Checking a proposed bound for a compass model in a field on two triangles that share a side

Each site has a spin ½ with Pauli matrices X, Y, Z, and a string is a product of these. A bound on the lowest eigenvalue E₀ is claimed by adding the numbered lines. Is the proof sound, and is the claim true?
  (a) H = −3X₁X₂ − 2Z₁Z₃ − 2Y₂Y₃ − 3Z₂Z₄ − 2X₃X₄ − Y₁ − Y₂ − 2Y₃ − Y₄
    (1) −Y₁ ≥ −1
    (2) −3X₁X₂ − 2Y₂Y₃ − 3Z₂Z₄ ≥ −√22, as these anticommute
    (3) −2Z₁Z₃ − 2Y₃ − 2X₃X₄ ≥ −2√3, as these anticommute
    (4) −Y₄ ≥ −1
    Claim: E₀ ≥ −2 − 2√3 − √22
  (b) H = −4X₁X₂ − 4Z₁Z₃ − 2Y₂Y₃ − 2Z₂Z₄ − 2X₃X₄ − X₁ − X₂ − X₃ − X₄
    (1) −X₁ ≥ −1
    (2) −X₂ ≥ −1
    (3) −4X₁X₂ − X₃ − 4Z₁Z₃ − 2Y₂Y₃ ≥ −√37, as these anticommute
    (4) −X₄ ≥ −1
    (5) −2X₃X₄ − 2Z₂Z₄ ≥ −2√2, as these anticommute
    Claim: E₀ ≥ −3 − 2√2 − √37

Proved bounds are rounded outwards (lower ones down, upper ones up). Percentages come from the rounded numbers as printed.

(a) Line by line:
(1) (−Y₁)² = 1, so the minimum is −1.
(2) (−3X₁X₂ − 2Y₂Y₃ − 3Z₂Z₄)² = 22, so the minimum is −√22.
(3) (−2Z₁Z₃ − 2Y₃ − 2X₃X₄)² = 12, so the minimum is −2√3.
(4) (−Y₄)² = 1, so the minimum is −1.
The left sides add up to H − (−Y₂), not to H. With the missing term bounded by its size, the argument proves only E₀ ≥ −1 − √22 − 2√3 − 1 − 1 = −3 − 2√3 − √22 ≥ −11.1546, against the claimed −2 − 2√3 − √22 ≈ −10.1545.

For an upper bound, start from the state with Y₁ = Y₂ = Y₃ = Y₄ = 1. With c = cos θ and s = sin θ, U = exp(iθG/2) has U†PU = cP + i·sPG if P anticommutes with G. Apply U in turn for
  G = Z₂X₄, c₁ = 4/5, s₁ = −3/5
  G = Z₁X₂, c₂ = 15/17, s₂ = 8/17
  G = X₁Z₃, c₃ = 15/17, s₃ = −8/17
  G = X₃Z₄, c₄ = 24/25, s₄ = 7/25
Only products of the fixed strings have nonzero means in the starting state, so ⟨X₁X₂⟩ = s₂ = 8/17, ⟨Z₁Z₃⟩ = −c₂s₃c₄ = 576/1445, ⟨Y₂Y₃⟩ = c₁c₂c₃c₄ = 864/1445, ⟨Z₂Z₄⟩ = −s₁c₂ = 9/17, ⟨X₃X₄⟩ = s₁s₂s₃c₄ + c₁s₄ = 508/1445, ⟨Y₁⟩ = c₂c₃ = 225/289, ⟨Y₂⟩ = c₁c₂ = 12/17, ⟨Y₃⟩ = c₃c₄ = 72/85, ⟨Y₄⟩ = c₁c₄ − s₁s₂s₃s₄ = 1056/1445. This gives ⟨H⟩ = −3·(8/17) − 2·(576/1445) − 2·(864/1445) − 3·(9/17) − 2·(508/1445) − 225/289 − 12/17 − 2·(72/85) − 1056/1445 = −2776/289 ≤ −9.6055. That does not contradict the claim.

On any set of mutually anticommuting strings P, Σ⟨P⟩² ≤ 1, because the operator Σ⟨P⟩P has the mean Σ⟨P⟩² and squares to that same number. These inequalities can be added with weights. The weighted sets
  1 × {X₁X₂, Z₁Z₃, Y₁}
  2 × {Z₁Z₃, X₃X₄, Y₃}
  2 × {X₁X₂, Y₂Y₃, Z₂Z₄}
  1 × {X₁X₂, Z₂Z₄, Y₂}
  1 × {Z₂Z₄, X₃X₄, Y₄}
add up to 4⟨X₁X₂⟩² + 3⟨Z₁Z₃⟩² + 2⟨Y₂Y₃⟩² + 4⟨Z₂Z₄⟩² + 3⟨X₃X₄⟩² + ⟨Y₁⟩² + ⟨Y₂⟩² + 2⟨Y₃⟩² + ⟨Y₄⟩² ≤ 7. By Cauchy–Schwarz, with each squared coupling divided by its coefficient in that sum,
  ⟨H⟩² ≤ 7·(9/4 + 4/3 + 4/2 + 9/4 + 4/3 + 1 + 1 + 4/2 + 1) = 595/6,
so E₀ ≥ −9.9583. The claim is true, though its proof was not sound.

Hence −9.9583 ≤ E₀ ≤ −9.6055, a gap of 3.7% of the trial energy's depth below the spectrum's mean (at 0). Numerically (uncertified) E₀ ≈ −9.7132, so the lower bound has 69% of the slack.

(b) Line by line:
(1) (−X₁)² = 1, so the minimum is −1.
(2) (−X₂)² = 1, so the minimum is −1.
(3) X₁X₂ and X₃ commute, and leave the cross term 2(−4X₁X₂)(−X₃) = 8X₁X₂X₃. The square is 37 + 8X₁X₂X₃, so the minimum is −3√5, not −√37.
(4) (−X₄)² = 1, so the minimum is −1.
(5) (−2X₃X₄ − 2Z₂Z₄)² = 8, so the minimum is −2√2.
The left sides add up to H. With line (3) corrected, the argument proves only E₀ ≥ −1 − 1 − 3√5 − 1 − 2√2 = −3 − 2√2 − 3√5 ≥ −12.5367, against the claimed −3 − 2√2 − √37 ≈ −11.9112.

For an upper bound, start from the state with X₁ = X₂ = X₃ = X₄ = 1. Apply U in turn for
  G = Z₁Y₃, c₁ = 15/17, s₁ = 8/17
  G = Y₂Z₄, c₂ = 24/25, s₂ = 7/25
  G = Z₂Y₃, c₃ = 40/41, s₃ = −9/41
Then ⟨X₁X₂⟩ = ⟨X₃X₄⟩ = c₁c₂c₃ = 576/697, ⟨Z₁Z₃⟩ = s₁c₃ = 320/697, ⟨Y₂Y₃⟩ = −c₂s₃ = 216/1025, ⟨Z₂Z₄⟩ = s₂ = 7/25, ⟨X₁⟩ = c₁ = 15/17, ⟨X₂⟩ = c₂c₃ = 192/205, ⟨X₃⟩ = c₁c₃ = 600/697, ⟨X₄⟩ = c₂ = 24/25. This gives ⟨H⟩ = −4·(576/697) − 4·(320/697) − 2·(216/1025) − 2·(7/25) − 2·(576/697) − 15/17 − 192/205 − 600/697 − 24/25 = −7957/697 ≤ −11.4160. That does not contradict the claim.

The weighted sets
  1 × {Z₁Z₃, X₁}
  4 × {X₁X₂, Z₁Z₃, Y₂Y₃}
  1 × {Z₁Z₃, Y₂Y₃, X₃}
  1 × {Z₁Z₃, Y₂Y₃, X₃X₄}
  1 × {Y₂Y₃, Z₂Z₄, X₂}
  1 × {Y₂Y₃, Z₂Z₄, X₃X₄}
  1 × {Z₂Z₄, X₄}
add up to 4⟨X₁X₂⟩² + 7⟨Z₁Z₃⟩² + 8⟨Y₂Y₃⟩² + 3⟨Z₂Z₄⟩² + 2⟨X₃X₄⟩² + ⟨X₁⟩² + ⟨X₂⟩² + ⟨X₃⟩² + ⟨X₄⟩² ≤ 10. By Cauchy–Schwarz,
  ⟨H⟩² ≤ 10·(16/4 + 16/7 + 4/8 + 4/3 + 4/2 + 1 + 1 + 1 + 1) = 2965/21,
so E₀ ≥ −11.8824. The claim is true, though its proof was not sound.

Hence −11.8824 ≤ E₀ ≤ −11.4160, a gap of 4.1% of the trial energy's depth below the spectrum's mean (at 0). Numerically E₀ ≈ −11.4767, so the lower bound has 87% of the slack.